Casimir inequalities for the spin-1 Heisenberg chain of linked triangles

Each cell n ∈ ℤ has spins aₙ, bₙ and cₙ of length 1 (ħ = 1), and

H = Σₙ [aₙ·bₙ + bₙ·cₙ + aₙ·cₙ + cₙ·aₙ₊₁].

Bound the ground-state energy per cell, e, in exact rationals by adding angular momenta.

Bounds and percentage ranges are rounded outwards (lower ends down, upper ends up). The gap and percentages come from the printed bounds.

Averaged over n, let x = ⟨aₙ·bₙ + bₙ·cₙ⟩/2, y = ⟨aₙ·cₙ⟩ and z = ⟨cₙ·aₙ₊₁⟩, so that e = 2x + y + z. A block here is two groups of spins, with one coupling inside each and one between them. The pairs in a group of total length A add up to [A(A + 1) − Σs(s + 1)]/2, and groups of lengths A ≥ B have a scalar product in [−B(A + 1), AB]. A block's lowest level, averaged over its images under the lattice's symmetries, is a linear inequality on the means, and a linear program combines these.

Single bonds give x ≥ −2, y ≥ −2 and z ≥ −2, so e ≥ −4 − 2 − 2 = −8.

Blocks of three spins:
- (a₁ + b₁ + c₁)² ≥ 0 puts its three pairs' sum at or above (0 − 3×2)/2, so 2x + y ≥ −3 (the last optimum had −6).
Then e = (2x + y) + z ≥ −3 − 2 = −5. An optimal point is x = −1, y = −1, z = −2. Such blocks of four, five or six gain nothing in x, y and z alone.

Bring in the uncoupled p = ⟨bₙ·aₙ₊₁ + cₙ·bₙ₊₁⟩/2 and q = ⟨aₙ·aₙ₊₁ + cₙ·cₙ₊₁⟩/2, which must cancel in the end:
- With a₁ + b₁ + a₂ of length 0, 1, 2 or 3, 2 c₁·(a₁ + b₁ + a₂) + a₁·b₁ + a₁·a₂ + b₁·a₂ is at least 0 − 3 = −3, −4 − 2 = −6, −6 + 0 = −6 or −8 + 3 = −5, so 3x + 2y + 2z + p + q ≥ −6.
- With a₁ + b₁ of length 0, 1 or 2, −a₂·(a₁ + b₁) + a₁·b₁ is at least 0 − 2 = −2, −1 − 1 = −2 or −2 + 1 = −1, so x − p − q ≥ −2.
Then e = (1/2)(3x + 2y + 2z + p + q) + (1/2)(x − p − q) ≥ −3 − 1 = −4. An optimal point is x = −4/3, y = 1/3, z = −5/3, p = 1, q = −1/3.

All two-group blocks of up to six among seven consecutive spins (ordered a₁, b₁, c₁, a₂, …), with 12 unknowns, stay at −4. The uncoupled p and q were picked with hindsight, by trying subsets of the means in this program's certificate.

From above, take products of blocks in which two groups at full length are coupled to their least total spin. The projection theorem gives the moments, and a bond between blocks has their product. Periods of 1, 2 and 3 cells were searched.
- Single spins, repeated every cell: point a₁ up and b₁, c₁ down. Then x = (−1 + 1)/2 = 0, y = −1 and z = −1, so e ≤ −2.
- Pairs, repeated every two cells: couple a₁ with b₁ to a singlet, so that ⟨a₁·b₁⟩ = −2; likewise c₁ with a₂; likewise b₂ with c₂. Then x = (−2×2 + 2×0)/4 = −1, y = 0 and z = (−2 + 0)/2 = −1, so e ≤ −3.
- Up to five spins, repeated every two cells: couple b₁ + a₂ (spin 2) with c₁ + b₂ (spin 2) to a singlet, so that, for example, ⟨b₁·c₁⟩ = −3/2; couple c₂ with a₃ to a singlet, so that ⟨c₂·a₃⟩ = −2. Then x = (2×0 − 2×3/2)/4 = −3/4, y = 0 and z = (−3/2 − 2)/2 = −7/4, so e ≤ −13/4 = −3.25.

Numerically, locally translation-invariant density matrices on 7 spins certify e ≥ −3.778 (0.7 s for the best cluster tried), and a matrix-product state of bond dimension 32 certifies e ≤ −3.737 (0.7 s). The gap between the rational bounds −4 and −13/4 is 0.750, about 20% of |e| ≈ 3.737. By the numerical bounds, the rational lower bound's own error is 29 to 36% of that gap.

The matrix-product state has x = −1.121, y = −0.050, z = −1.445, p = 0.502 and q = 0.159 (uncertified). Its excess over −4 is the sum of each inequality's slack times its multiplier:

inequality | slack | multiplier | product
3x + 2y + 2z + p + q ≥ −6 | 0.308 | 1/2 | 0.154
x − p − q ≥ −2 | 0.218 | 1/2 | 0.109

These products, from the rounded means, add up to 0.263.